Error bounds on the spatial extent of 1,3-dithiolium

1,3-Dithiolium, C₃H₃S₂⁺, is the planar ring S–CH–S–CH–CH, numbered 1 to 5 in that order. The ring atoms lie on a circle in the yz plane, with z pointing from its centre to C2 and numbers increasing from +z towards +y, and outside bonds are radial. Its bonds, and their symmetric copies, are S1–C2 = 1.69, S3–C4 = 1.71, C4–C5 = 1.38 and C–H = 1.09 Å. Ĥ is the Coulomb Hamiltonian of 6 π electrons (46 more are frozen) in 5 orbitals: π₁² π₂² π₃² of Hartree–Fock (RHF) in cc-pVDZ, and the 2 virtual π combinations closest to the STO-3G space. Its rounded integrals define a finite-basis problem, not the continuum one. Energies are in mEh, with totals counted from E(RHF) = −910.114 Eh. The Fock levels are π₁ −767 (26% each on S1 and S3), π₂ −604 (45% each on S1 and S3), π₃ −581 (32% each on C4 and C5), π₄ −88 (52% on C2) and π₅ 37 (45% each on C4 and C5). Percentages are uncertified weights of orbitals on atoms and, below, of vectors in excitations i → a of the RHF determinant (only the largest are listed).

ψ is the lowest of 28 ¹A₁ states (in C₂v), and A is the spatial extent, Σr² over the 6 active electrons, about the centre of nuclear charge (in a₀²). Operators are projected on these states. Atomic orbitals are the valence STO-3G functions, projected on the active orbitals and Löwdin-orthogonalized. Enclose ⟨A⟩ in ψ from the means E, a and standard deviations σ, Δ of Ĥ, A in trial states φ: the normalized Møller–Plesset wavefunctions through a given order. A sharp floor under the second level may be used. Bounds are rounded outwards. Widths are taken from the printed bounds; other table entries, intermediate steps and diagnostics use unrounded values.

As an exception, ratios quoted in the text come from the printed numbers. Bounds on sin θ are rounded up, and the worst-case cos θ down.

The one-electron matrix of A has the rounded eigenvalues 9.235, 10.203, 10.396, 11.227, 11.413. Filling the unrounded ones from either end with 3 pairs gives A₋ = 59.66 ≤ A ≤ A₊ = 66.08. Shell by shell, RHF gives 2×9.806 (π₁) + 2×11.401 (π₂) + 2×11.001 (π₃) ≈ 64.42. The determinant's Δ² = 2×0.542² (π₃ → π₄) + 2×0.404² (π₁ → π₄) + 2×0.109² (π₂ → π₅) ≈ 0.968², and its σ² = 180² is 25% π₃² → π₅², 14% π₃² → π₄² and 14% π₁ π₃ → π₅². The second ¹A₁ level (60% π₃ → π₄), rounded down, is β = 228. A verified Cholesky factorization of Ĥ − β plus a rank-one term proves that only ψ lies below it (this step needs the whole matrix, and is not timed below).

Write ψ = φ cos θ + χ sin θ, with χ ⊥ φ. Any admixture of levels above β adds to the spread of φ's energy, so (Temple, Eckart) tan θ ≤ σ/(β − E), which for order 1 is 73.76/(228 + 36.5): at worst, sin θ = 0.269 and cos θ = 0.9631. If B ⪰ 0 has mean b in φ, Cauchy–Schwarz gives ⟨B⟩ ≥ ⟨ψ|B|φ⟩²/b ≥ (b cos θ − Δ sin θ)²/b for a positive bracket (Weinhold). Here a = 64.381 and Δ = 0.9305. For B = A − 59.66 the bracket is 4.721×0.9631 − 0.9305×0.269 = 4.296, so ⟨A⟩ ≥ 59.66 + 4.296²/4.721 ≈ 63.5. For B = 66.08 − A the bracket is 1.699×0.9631 − 0.9305×0.269 = 1.386, so ⟨A⟩ ≤ 66.08 − 1.386²/1.699 ≈ 64.95.

The same steps for each trial state, with the milliseconds taken to find it, give:
φ | dimension | ms | E | σ | a | Δ | sin θ ≤ | lower | upper
RHF | 1 | <0.1 | 0.0 | 180 | 64.416 | 0.968 | 0.621 | 61.72 | 65.79
order 1 | 16 | 0.1 | −36.5 | 73.8 | 64.381 | 0.930 | 0.269 | 63.57 | 64.95
order 2 | 28 | 0.2 | −42.6 | 32.6 | 64.336 | 0.922 | 0.120 | 64.05 | 64.58
order 3 | 28 | 0.2 | −43.8 | 14.8 | 64.314 | 0.919 | 0.0546 | 64.20 | 64.42
order 4 | 28 | 0.3 | −44.0 | 6.93 | 64.305 | 0.918 | 0.0255 | 64.255 | 64.353
order 6 | 28 | 0.4 | −44.0 | 1.50 | 64.300 | 0.917 | 0.00553 | 64.289 | 64.310
order 8 | 28 | 0.6 | −44.0 | 0.308 | 64.2988 | 0.917 | 0.00114 | 64.2967 | 64.3009

The RHF value, 64.41648, is first excluded by order 4, and order 8 proves that correlation in this space lowers ⟨A⟩ by 0.1155 to 0.1198 a₀². The width at order 8 is 3.6% of 0.117, the distance from RHF's 64.416 to the uncertified true 64.299.

Diagonalization (uncertified) gives E₀ = −44.03 and ⟨A⟩ = 64.29861, and locates the slack. For some of the trial states, the table compares the bound on sin θ that an exact E₀ would allow with the true value, and then shows what the error χ is made of and how much it changes ⟨A⟩:
φ | E − E₀ | Eckart's √((E − E₀)/(β − E₀)) | true sin θ | χ | unsigned cosine of χ and (A − a)φ | linear term, sin 2θ ⟨χ, Aφ⟩ | ⟨A⟩ − a
order 1 | 7.5 | 0.17 | 0.10 | 87% doubles | 0.38 | −0.073 | −0.083
order 2 | 1.4 | 0.073 | 0.045 | 76% doubles | 0.43 | −0.036 | −0.038
order 3 | 0.28 | 0.032 | 0.020 | 66% doubles | 0.42 | −0.015 | −0.016
order 4 | 0.056 | 0.015 | 0.0088 | 57% doubles | 0.38 | −0.0061 | −0.0062
order 6 | 0.0025 | 0.0031 | 0.0019 | 49% doubles | 0.26 | −0.00091 | −0.00091

At order 2, the bound on sin θ is 2.7 times the truth: it allows for an error only 272 above E₀, while the root-mean-square excitation is 720.

With order 8's sin θ ≤ 0.00114, other observables are bounded too:
observable | range | RHF | a | Δ | lower | upper
dipole moment μ_z, Σqz over all charges q, about the centre of nuclear charge (in D) | [−20.7, 19.3] | −0.317 | −0.448 | 4.79 | −0.459 | −0.437
π population of C4, the number of electrons in its atomic orbital, averaged over its C₂v images | [0, 2] | 1.0233 | 1.0247 | 0.251 | 1.0241 | 1.0253